From D towards DQG, one inequality at a time: furazan (C₂H₂N₂O) with C–H at 1.6 Å, (8e, 8o)

The model geometry is planar C2v, with these bond lengths in Å: C1–C2 1.42; C1–N2, C2–N1 1.30; each N–O 1.33; C1–H1, C2–H2 1.07. Angles: N2–C1–C2 108°, H1–C1–C2 130°. From there C1–H1 and C2–H2 are set to 1.6 Å, the pieces moving rigidly. H is the Coulomb Hamiltonian of 8 electrons in the 8 natural orbitals of a ¹A₁ CASSCF/6-31G solution, with 14 inner orbitals (8 a₁, 1 b₁, 5 b₂) kept full. This finite model is defined by its integrals in double precision, and its lower bounds say nothing about the continuum.

Orbitals (C2v labels; main atomic weights):
1 (b₁): π(C–C, C–N); C 2p 72%, N 2p 25%
2 (a₁): σ(C–H); C 2p 43%, H 1s 42%
3 (b₂): σ(C–H); H 1s 46%, C 2p 36%
4 (a₂): π(C–N); N 2p 73%, C 2p 27%
5 (b₁): π*(C–N, N–O); N 2p 62%, C 2p 28%
6 (a₁): σ*(C–H); H 1s 57%, C 2p 28%
7 (b₂): σ*(C–H); H 1s 54%, C 2p 26%
8 (a₂): π*(C–C, C–N); C 2p 73%, N 2p 27%

The determinant Φ with occupations |22220000⟩ lies at −260.1967 hartree. E is H's lowest singlet eigenvalue, in millihartree (mEh) from there, and −E will be called the correlation energy. Starting from the D lower bound, how much does each short violated inequality of type Q or G buy?

Energy bounds are rounded outwards (lower ones down, upper ones up). The gaps and percentages that follow come from the printed numbers.

⟨H⟩ is linear in the one- and two-electron density matrices (the moments), so its minimum under conditions that every state obeys is a lower bound, here certified in interval arithmetic. The minimizing moments are called the optimum. With annihilators a, occupations n = a†a and their total N, ⟨B†B⟩ ≥ 0 for any linear combination B of monomials aa (D), a†a† (Q) or a†a (G). The moments are spin-invariant, and obey the sum rules ⟨X(N − 8)⟩ = ⟨XS_z⟩ = 0 for X = 1 or a†a.

Full CI (468 ¹A₁ functions) gives a state Ψ with the leading weights |22220000⟩ 0.826, |12211001⟩ 0.035, |21120110⟩ 0.033, |22202000⟩ 0.033, |22020020⟩ 0.0094, |20220200⟩ 0.0090 and occupations 1.922, 1.919, 1.913, 1.874, 0.128, 0.085, 0.082, 0.076. Ψ proves E ≤ −149.83 and is numerically exact, so a lower bound's gap to that is its own slack. D gives E ≥ −2970.0, a gap of 1882% of the correlation energy, and DQG gives E ≥ −163.81 (9.3%, in 0.08 s). Each step below finds a few monomials that expose a violation in the last optimum, imposes the condition on all their combinations (a small block of its matrix), and minimizes again. Progress is given as a share of the way from D to DQG. Moments are uncertified, and those of the D optimum include the occupations 0.004, 3.811, 3.793, 0.001, 0.000, 0.184, 0.203, 0.003.

Step 1. The optimum violates G on orbitals 2, 3 [σ(C–H)]. Take B₁ = a†₃↑a₂↓ and B₂ = a†₂↑a₃↓.
rounded mean of | Ψ | D
B₁†B₁ = n₂↓(1−n₃↑) = n₂↓ − n₂↓n₃↑ | 0.023 | −0.816
B₂†B₂ = (1−n₂↑)n₃↓ = n₃↓ − n₂↑n₃↓ | 0.020 | −0.825
B₁†B₂ = a†₂↓a₃↑a†₂↑a₃↓ = −a†₂↑a†₂↓a₃↓a₃↑ | −0.019 | 4.536
The last column's −0.825 for B₂ is already impossible, and the cross term makes it worse. For B = B₁ − B₂, ⟨B†B⟩ = −0.816 − 0.825 − 2×4.536 = −10.713, against 0.081 in Ψ. Then E ≥ −2582.8, up by 387.2, and 14% of the way.

Step 2. The optimum violates G on orbitals 1 [π(C–C, C–N)], 2, 3 [σ(C–H)] and 4 [π(C–N)]. Take B₁ = a†₃↑a₄↓ and B₂ = a†₂↑a₁↓.
rounded mean of | Ψ | after step 1
B₁†B₁ = (1−n₃↑)n₄↓ = n₄↓ − n₃↑n₄↓ | 0.040 | −0.364
B₂†B₂ = n₁↓(1−n₂↑) = n₁↓ − n₁↓n₂↑ | 0.037 | −0.409
B₁†B₂ = a†₄↓a₃↑a†₂↑a₁↓ = a†₂↑a†₄↓a₃↑a₁↓ | −0.001 | 1.991
The last column's −0.409 for B₂ is already impossible, and the cross term makes it worse. For B = B₁ − B₂, ⟨B†B⟩ = −0.364 − 0.409 − 2×1.991 = −4.755, against 0.079 in Ψ. Then E ≥ −2041.5, up by 541.3, and 33% of the way.

Step 3. The optimum violates G on orbitals 1 [π(C–C, C–N)], 2, 3 [σ(C–H)] and 4 [π(C–N)]. Take B₁ = a†₂↑a₄↑ and B₂ = a†₃↑a₁↑.
rounded mean of | Ψ | after step 2
B₁†B₁ = (1−n₂↑)n₄↑ = n₄↑ − n₂↑n₄↑ | 0.038 | 0.268
B₂†B₂ = n₁↑(1−n₃↑) = n₁↑ − n₁↑n₃↑ | 0.042 | 0.171
B₁†B₂ = a†₄↑a₂↑a†₃↑a₁↑ = a†₃↑a†₄↑a₂↑a₁↑ | 0.000 | 1.604
In the last column the cross term's size exceeds the Cauchy–Schwarz limit √(0.268×0.171) = 0.214. For B = B₁ − B₂, ⟨B†B⟩ = 0.268 + 0.171 − 2×1.604 = −2.769, against 0.080 in Ψ. Then E ≥ −1999.2, up by 42.3, and 35% of the way.

Step 4. The optimum violates G on orbitals 1 [π(C–C, C–N)] and 3 [σ(C–H)]. For B = a†₃↑a₁↓, B†B = n₁↓(1−n₃↑) = n₁↓ − n₁↓n₃↑ has the mean 0.040 in Ψ, but −0.984 in that optimum. Then E ≥ −1988.4, up by 10.8, and 35% of the way.

Step 5. The optimum violates G on orbitals 1 [π(C–C, C–N)], 2, 3 [σ(C–H)] and 4 [π(C–N)]. Take B₁ = a†₄↑a₃↑ and B₂ = a†₂↑a₁↑.
rounded mean of | Ψ | after step 4
B₁†B₁ = n₃↑(1−n₄↑) = n₃↑ − n₃↑n₄↑ | 0.060 | 0.090
B₂†B₂ = n₁↑(1−n₂↑) = n₁↑ − n₁↑n₂↑ | 0.039 | 0.069
B₁†B₂ = a†₃↑a₄↑a†₂↑a₁↑ = a†₂↑a†₃↑a₄↑a₁↑ | 0.000 | −1.366
In the last column the cross term's size exceeds the Cauchy–Schwarz limit √(0.090×0.069) = 0.079. For B = B₁ + B₂, ⟨B†B⟩ = 0.090 + 0.069 − 2×1.366 = −2.573, against 0.099 in Ψ. Then E ≥ −1981.2, up by 7.2, and 35% of the way.

Step 6. The optimum violates G on orbitals 1 [π(C–C, C–N)], 2, 3 [σ(C–H)] and 4 [π(C–N)]. Take B₁ = a†₁↑a₃↓ and B₂ = a†₄↑a₂↓.
rounded mean of | Ψ | after step 5
B₁†B₁ = (1−n₁↑)n₃↓ = n₃↓ − n₁↑n₃↓ | 0.036 | −0.071
B₂†B₂ = n₂↓(1−n₄↑) = n₂↓ − n₂↓n₄↑ | 0.059 | −0.104
B₁†B₂ = a†₃↓a₁↑a†₄↑a₂↓ = a†₃↓a†₄↑a₂↓a₁↑ | −0.001 | 0.865
The last column's −0.104 for B₂ is already impossible, and the cross term makes it worse. For B = B₁ − B₂, ⟨B†B⟩ = −0.071 − 0.104 − 2×0.865 = −1.905, against 0.097 in Ψ. Then E ≥ −1956.6, up by 24.6, and 36% of the way.

Step 7. The optimum violates G on orbitals 2, 3 [σ(C–H)] and 6, 7 [σ*(C–H)]. Take B₁ = a†₃↑a₇↓ and B₂ = a†₂↑a₆↓.
rounded mean of | Ψ | after step 6
B₁†B₁ = (1−n₃↑)n₇↓ = n₇↓ − n₃↑n₇↓ | 0.021 | −0.271
B₂†B₂ = (1−n₂↑)n₆↓ = n₆↓ − n₂↑n₆↓ | 0.021 | −0.309
B₁†B₂ = a†₇↓a₃↑a†₂↑a₆↓ = −a†₂↑a†₇↓a₆↓a₃↑ | 0.019 | 0.873
The last column's −0.309 for B₂ is already impossible, and the cross term makes it worse. For B = B₁ − B₂, ⟨B†B⟩ = −0.271 − 0.309 − 2×0.873 = −2.326, against 0.004 in Ψ. Then E ≥ −1882.1, up by 74.5, and 39% of the way.

Step 8. The optimum violates G on orbitals 2, 3 [σ(C–H)], 5 [π*(C–N, N–O)] and 8 [π*(C–C, C–N)]. Take B₁ = a†₃↑a₈↓ and B₂ = a†₂↑a₅↓.
rounded mean of | Ψ | after step 7
B₁†B₁ = (1−n₃↑)n₈↓ = n₈↓ − n₃↑n₈↓ | 0.003 | 0.078
B₂†B₂ = (1−n₂↑)n₅↓ = n₅↓ − n₂↑n₅↓ | 0.003 | 0.072
B₁†B₂ = a†₈↓a₃↑a†₂↑a₅↓ = −a†₂↑a†₈↓a₅↓a₃↑ | 0.001 | 1.193
In the last column the cross term's size exceeds the Cauchy–Schwarz limit √(0.078×0.072) = 0.075. For B = B₁ − B₂, ⟨B†B⟩ = 0.078 + 0.072 − 2×1.193 = −2.236, against 0.004 in Ψ. Then E ≥ −1793.5, up by 88.6, and 42% of the way.

Step 9. The optimum violates G on orbitals 1 [π(C–C, C–N)] and 4 [π(C–N)]. Take B₁ = a†₄↓a₁↓ and B₂ = a†₁↑a₄↑.
rounded mean of | Ψ | after step 8
B₁†B₁ = n₁↓(1−n₄↓) = n₁↓ − n₁↓n₄↓ | 0.059 | −0.566
B₂†B₂ = (1−n₁↑)n₄↑ = n₄↑ − n₁↑n₄↑ | 0.035 | −0.644
B₁†B₂ = a†₁↓a₄↓a†₁↑a₄↑ = a†₁↑a†₁↓a₄↓a₄↑ | 0.019 | −1.599
The last column's −0.644 for B₂ is already impossible, and the cross term makes it worse. For B = B₁ + B₂, ⟨B†B⟩ = −0.566 − 0.644 − 2×1.599 = −4.408, against 0.132 in Ψ. Then E ≥ −1761.8, up by 31.7, and 43% of the way.

Step 10. The optimum violates Q on orbitals 2, 3 [σ(C–H)]. Take B₁ = a†₂↑a†₃↓ and B₂ = a†₂↓a†₃↑.
rounded mean of | Ψ | after step 9
B₁†B₁ = (1−n₂↑)(1−n₃↓) = 1 − n₂↑ − n₃↓ + n₂↑n₃↓ | 0.020 | −0.045
B₂†B₂ = (1−n₂↓)(1−n₃↑) = 1 − n₂↓ − n₃↑ + n₂↓n₃↑ | 0.020 | −0.045
B₁†B₂ = a₃↓a₂↑a†₂↓a†₃↑ = a†₂↓a†₃↑a₃↓a₂↑ | −0.018 | 0.710
The last column's −0.045 for B₁ is already impossible, and the cross term makes it worse. For B = B₁ − B₂, ⟨B†B⟩ = −0.045 − 0.045 − 2×0.710 = −1.510, against 0.076 in Ψ. Then E ≥ −1674.6, up by 87.2, and 46% of the way.

Some later steps, taken in the same way:
step | type | the block's lowest eigenvalue | E ≥ | of the way | gap over −E
15 | G | −0.40 | −1486.6 | 53% | 892%
20 | G | −0.33 | −1441.4 | 54% | 862%
30 | Q | −0.21 | −1391.0 | 56% | 828%
40 | G | −0.30 | −1320.0 | 59% | 781%

At step 10, withdrawing the block of step 1, 2, 3, 4, 5, 6, 7, 8, 9 or 10 would cost 433.4, 36.8, 1.3, under 0.1, 0.9, 87.1, 16.4, 33.9, 91.1 or 87.2 mEh. After step 40, the whole matrices still have an eigenvalue of −0.38 in Q and −2.9 in G.